A two-dimensional donor in a lens-shaped cavity and an electric field

Hard parabolas keep an electron to r + z < 2 and r − z < 4, with H = −½∇² − 1/r + 0.2z, in effective atomic units. Enclose E, the lowest level that is even in y, in the continuum (y, z) plane.

Bounds are rounded outwards (lower ones down, upper ones up), as are the least and greatest ratios before they are added. Gaps come from the printed numbers.

The cavity runs from z = −2 to 1, so the free atom gives E ≥ −2 − 0.4.

With ξ = r + z, η = r − z and ψ = f(ξ)g(η), r(H − ε)ψ/ψ = α(ξ) + β(η) − 1, where
  αf = −ξf″ − ½f′ + (0.05ξ² − ½εξ)f,
  βg = −ηg″ − ½g′ + (−0.05η² − ½εη)g.
For positive f and g that vanish at the wall, min α + min β ≥ 1 proves E ≥ ε, and max α + max β ≤ 1 proves E ≤ ε, since (H − ε)ψ/ψ then has one sign (Barta). Put ξ = 2t in f and η = 4t in g, with derivatives in t from now on. When a quotient's numerator and denominator are expanded in t^j(1 − t)^(n − j), it is a weighted mean of the ratios of their coefficients.

At ε = −2.3:
  αf = −½t f″ − 0.25f′ + (2.3t + 0.2t²)f, and a finite α needs f″(1) = −½f′(1),
  f = (1 − t)(9 − 11t + 9t² − 4t³ + t⁴) = 9 − 20t + 20t² − 13t³ + 5t⁴ − t⁵,
  α = (5 − 4.3t + 0.25t² + 7.25t³ − 7.4t⁴ + 1.5t⁵ + 0.2t⁶)/(9 − 11t + 9t² − 4t³ + t⁴),
  with ratios 5/9 ≈ 0.556, 25.7/43 ≈ 0.598, 53.75/89 ≈ 0.604, 65.25/102 ≈ 0.640, 47.85/68 ≈ 0.704, 17.95/25 ≈ 0.718, 2.5/4 ≈ 0.625.
  βg = −0.25t g″ − 0.125g′ + (4.6t − 0.8t²)g, and a finite β needs g″(1) = −½g′(1),
  g = (1 − t)(28 − 77t + 104t² − 77t³ + 31t⁴ − 5t⁵) = 28 − 105t + 181t² − 181t³ + 108t⁴ − 36t⁵ + 5t⁶,
  β = (13.125 + 6.175t − 159.85t² + 378.75t³ − 396.15t⁴ + 204.2t⁵ − 47.8t⁶ + 4t⁷)/(28 − 77t + 104t² − 77t³ + 31t⁴ − 5t⁵),
  with ratios 13.125/28 ≈ 0.469, 98.05/119 ≈ 0.824, 152.825/230 ≈ 0.664, 131.5/268 ≈ 0.491, 103.225/203 ≈ 0.508, 58/99 ≈ 0.586, 16.825/29 ≈ 0.580, 2.45/4 ≈ 0.613.
Since 0.55 + 0.46 > 1, E ≥ −2.3.

At ε = −1.4:
  αf = −½t f″ − 0.25f′ + (1.4t + 0.2t²)f,
  f = (1 − t)(8 − 8t + 5t² − t³) = 8 − 16t + 13t² − 6t³ + t⁴,
  α = (4 − 4.3t − 2.6t² + 5.4t³ − 0.4t⁴ − 0.2t⁵)/(8 − 8t + 5t² − t³),
  with ratios 4/8 ≈ 0.5000, 15.7/32 ≈ 0.4906, 20.2/53 ≈ 0.3811, 11.8/46 ≈ 0.2565, 5.4/21 ≈ 0.2571, 1.9/4 ≈ 0.4750.
  βg = −0.25t g″ − 0.125g′ + (2.8t − 0.8t²)g,
  g = (1 − t)(15 − 32t + 40t² − 29t³ + 12t⁴ − 2t⁵) = 15 − 47t + 72t² − 69t³ + 41t⁴ − 14t⁵ + 2t⁶,
  β = (5.875 − 6.125t − 20.35t² + 75.35t³ − 96.7t⁴ + 56.8t⁵ − 15.2t⁶ + 1.6t⁷)/(15 − 32t + 40t² − 29t³ + 12t⁴ − 2t⁵),
  with ratios 5.875/15 ≈ 0.3917, 35/73 ≈ 0.4795, 66.275/163 ≈ 0.4066, 87.35/216 ≈ 0.4044, 84.325/181 ≈ 0.4659, 46.8/95 ≈ 0.4926, 12.325/29 ≈ 0.4250, 1.25/4 ≈ 0.3125.
Since 0.500 + 0.493 < 1, E ≤ −1.4.

Polynomials fitted to flatten α and β do better, and are checked exactly. Numerical solutions guide the fits and each ε. The ranges are taken at ε ≈ E, and gaps are relative to the free level's binding 2. Degrees 2, 3 and 4 gave no enclosure.
degree | range of α | range of β | lower | upper | relative gap | seconds
6 | 7.9e-4 | 0.030 | −1.92 | −1.77 | 0.075 | 0.2
8 | 3.3e-6 | 9.5e-4 | −1.8525 | −1.8482 | 0.0022 | 0.2
11 | 1.9e-10 | 2.0e-6 | −1.8503776 | −1.8503688 | 4.4e-6 | 0.2
15 | 1.7e-15 | 1.7e-10 | −1.85037315451 | −1.85037315377 | 3.7e-10 | 0.3
α and β approach the separation constants 0.5277 and 0.4723 (uncertified).

Varying the coefficient of z:
coefficient of z | lower | upper
−0.2 | −1.8150 | −1.8149
0 | −1.8312 | −1.8311
0.2 | −1.8504 | −1.8503
0.4 | −1.8731 | −1.8730
E is concave in that coefficient, so at 0.2 the chords give −0.114 ≤ ⟨z⟩ ≤ −0.095.